Weighted Anderson clusters for a spin-½ Heisenberg strip with four sites, two pentagons and two hexagons per cell

Each cell n ∈ ℤ has spins aₙ, bₙ, cₙ and dₙ of length ½ (ħ = 1), and

H = Σₙ [−aₙ·bₙ − aₙ·cₙ − bₙ·aₙ₊₁ + 0.5 (cₙ·dₙ + dₙ·bₙ₊₁) − cₙ·cₙ₊₁].

Bound the ground-state energy per cell, e, by sharing each coupling among its copies in a finite cluster, equally and then optimally.

Gaps and percentage ranges come from the printed, rounded bounds, and the ranges are rounded outwards (lower ends down, upper ends up).

If the translates of K add up to H, then e is at least K's lowest level. All bounds are verified and rounded outwards. On the consecutive sites b₁, c₁, d₁, a₂, b₂, c₂ (written b₁…c₂), equal shares give

K = −a₂·b₂ − a₂·c₂ − b₁·a₂ + (1/2) (c₁·d₁ + d₁·b₂) − c₁·c₂.

The sectors of K begin at −0.580 for total spin 0 (5 multiplets), −1.018 for 1 (9), −1.4213 for 2 (5) and −0.75 for 3 (1). So e ≥ −1.422.

On c₁…a₃, equal shares give

K = −a₂·b₂ − a₂·c₂ − b₂·a₃ + (1/4) (c₁·d₁ + c₂·d₂) − c₁·c₂ + (1/2) d₁·b₂.

The sectors of K begin at −1.155 for total spin ½ (14 multiplets), −1.405 for 3/2 (14), −1.238 for 5/2 (6) and −0.75 for 7/2 (1). So e ≥ −1.405.

The lowest multiplet has ⟨c₁·d₁⟩ = −0.35 and ⟨c₂·d₂⟩ = −0.48. To first order, moving part of a positive coupling to a copy with a higher mean raises the level. Optimizing and rounding gives

K = −a₂·b₂ − a₂·c₂ − b₂·a₃ + 0.4 c₁·d₁ + 0.1 c₂·d₂ − c₁·c₂ + 0.5 d₁·b₂.

The sectors of K begin at −1.112 for total spin ½, −1.3973 for 3/2, −1.334 for 5/2 and −0.75 for 7/2. So e ≥ −1.398.

Matrix-product states of bond dimension χ give e ≤ −1.340 (χ = 2), −1.354 (χ = 4), −1.3581 (χ = 8) and −1.3582 (χ = 16 to 48). For 12 of the 28 clusters tried, picked by their results, the table has the lower bound with equal shares, that level's total spin, and the bound with optimized shares. A gap is the distance to −1.3582 as a fraction of |e| ≈ 1.3582.

cluster | spins | states | equal shares | total spin | gap | optimized | gap | time
b₁…c₂ | 6 | 64 | −1.422 | 2 | 4.7% | −1.422 | 4.7% | 0.01 s
c₁…a₃ | 7 | 128 | −1.405 | 3/2 | 3.4% | −1.398 | 2.9% | 0.02 s
c₁…b₃ | 8 | 256 | −1.388 | 2 | 2.2% | −1.383 | 1.8% | 0.06 s
a₁…a₃ | 9 | 512 | −1.417 | 5/2 | 4.3% | −1.382 | 1.8% | 0.1 s
b₁…b₃ | 9 | 512 | −1.389 | 5/2 | 2.3% | −1.383 | 1.8% | 0.1 s
c₁…c₃ | 9 | 512 | −1.391 | 5/2 | 2.4% | −1.380 | 1.6% | 0.1 s
d₁…d₃ | 9 | 512 | −1.411 | 3/2 | 3.9% | −1.396 | 2.8% | 0.09 s
a₁…b₃ | 10 | 1024 | −1.388 | 3 | 2.2% | −1.376 | 1.3% | 0.2 s
c₁…a₄ | 11 | 2048 | −1.385 | 5/2 | 2.0% | −1.373 | 1.1% | 0.3 s
c₁…b₄ | 12 | 4096 | −1.377 | 3 | 1.4% | −1.369 | 0.80% | 0.5 s
c₁…c₄ | 13 | 8192 | −1.380 | 7/2 | 1.6% | −1.3678 | 0.71% | 1 s
a₁…b₄ | 14 | 16384 | −1.378 | 4 | 1.5% | −1.3666 | 0.62% | 4 s

So −1.3666 ≤ e ≤ −1.3582. The lower bound comes from the row a₁…b₄, by a separate certificate that is not printed. Optimized, a₁…b₃ already beats the −1.377 of twelve spins with equal shares. The cluster d₁…d₃, which cuts b₁·a₂, c₁·d₁, c₁·c₂ on the left and b₃·a₄, c₃·c₄, d₃·b₄ on the right, leaves an optimized gap of 0.0378, which is 1.7 times the 0.0218 of c₁…c₃, which cuts a₁·c₁, b₁·a₂, c₀·c₁ on the left and b₃·a₄, c₃·d₃, c₃·c₄ on the right. On c₁…a₄ optimizing gains 0.012. With the rest kept equal, reweighting aₙ·bₙ, aₙ·cₙ, bₙ·aₙ₊₁ and cₙ·cₙ₊₁ alone recovers 18% of the unrounded gain; cₙ·dₙ and dₙ·bₙ₊₁ alone, 75% (separate gains need not add up).

On a₁…b₄, the rounded shares below, listed from left to right, prove e ≥ −1.3667. This cluster's −1.3666 in the table above uses the shares before rounding. At the optimum, some state of the lowest level gives all copies of a term one mean. The means are uncertified.

term | copies' means at equal shares | new shares | common mean at the optimum | trial state
aₙ·bₙ | 0.25, 0.24, 0.23, 0.22 | 0.04, −0.26, −0.57, −0.21 | 0.238 | 0.238
aₙ·cₙ | 0.24, 0.24, 0.24 | −0.28, −0.51, −0.21 | 0.243 | 0.242
bₙ·aₙ₊₁ | 0.25, 0.24, 0.24 | −0.06, −0.45, −0.49 | 0.238 | 0.236
cₙ·dₙ | −0.40, −0.35, −0.35 | 0.14, 0.27, 0.09 | −0.383 | −0.378
cₙ·cₙ₊₁ | 0.24, 0.24 | −0.55, −0.45 | 0.237 | 0.234
dₙ·bₙ₊₁ | −0.44, −0.46, −0.53 | 0.17, 0.27, 0.06 | −0.438 | −0.440

The classical energy is −1.25, so fluctuations deepen it by 8.6 to 9.4%. Linear spin-wave theory gives −1.3396, above [−1.3666, −1.3582].

With coupling J on cₙ·dₙ and dₙ·bₙ₊₁, the cluster c₁…a₃ has these rounded best shares. The upper bounds use χ ≤ 16.

J | equal-share bound | shares of cₙ·dₙ | e ≥ | e ≤
0.25 | −1.191 | 0.18, 0.07 | −1.189 | −1.163
0.75 | −1.636 | 0.6, 0.15 | −1.619 | −1.569
1 | −1.878 | 0.75, 0.25 | −1.849 | −1.790
1.5 | −2.388 | 1.25, 0.25 | −2.321 | −2.251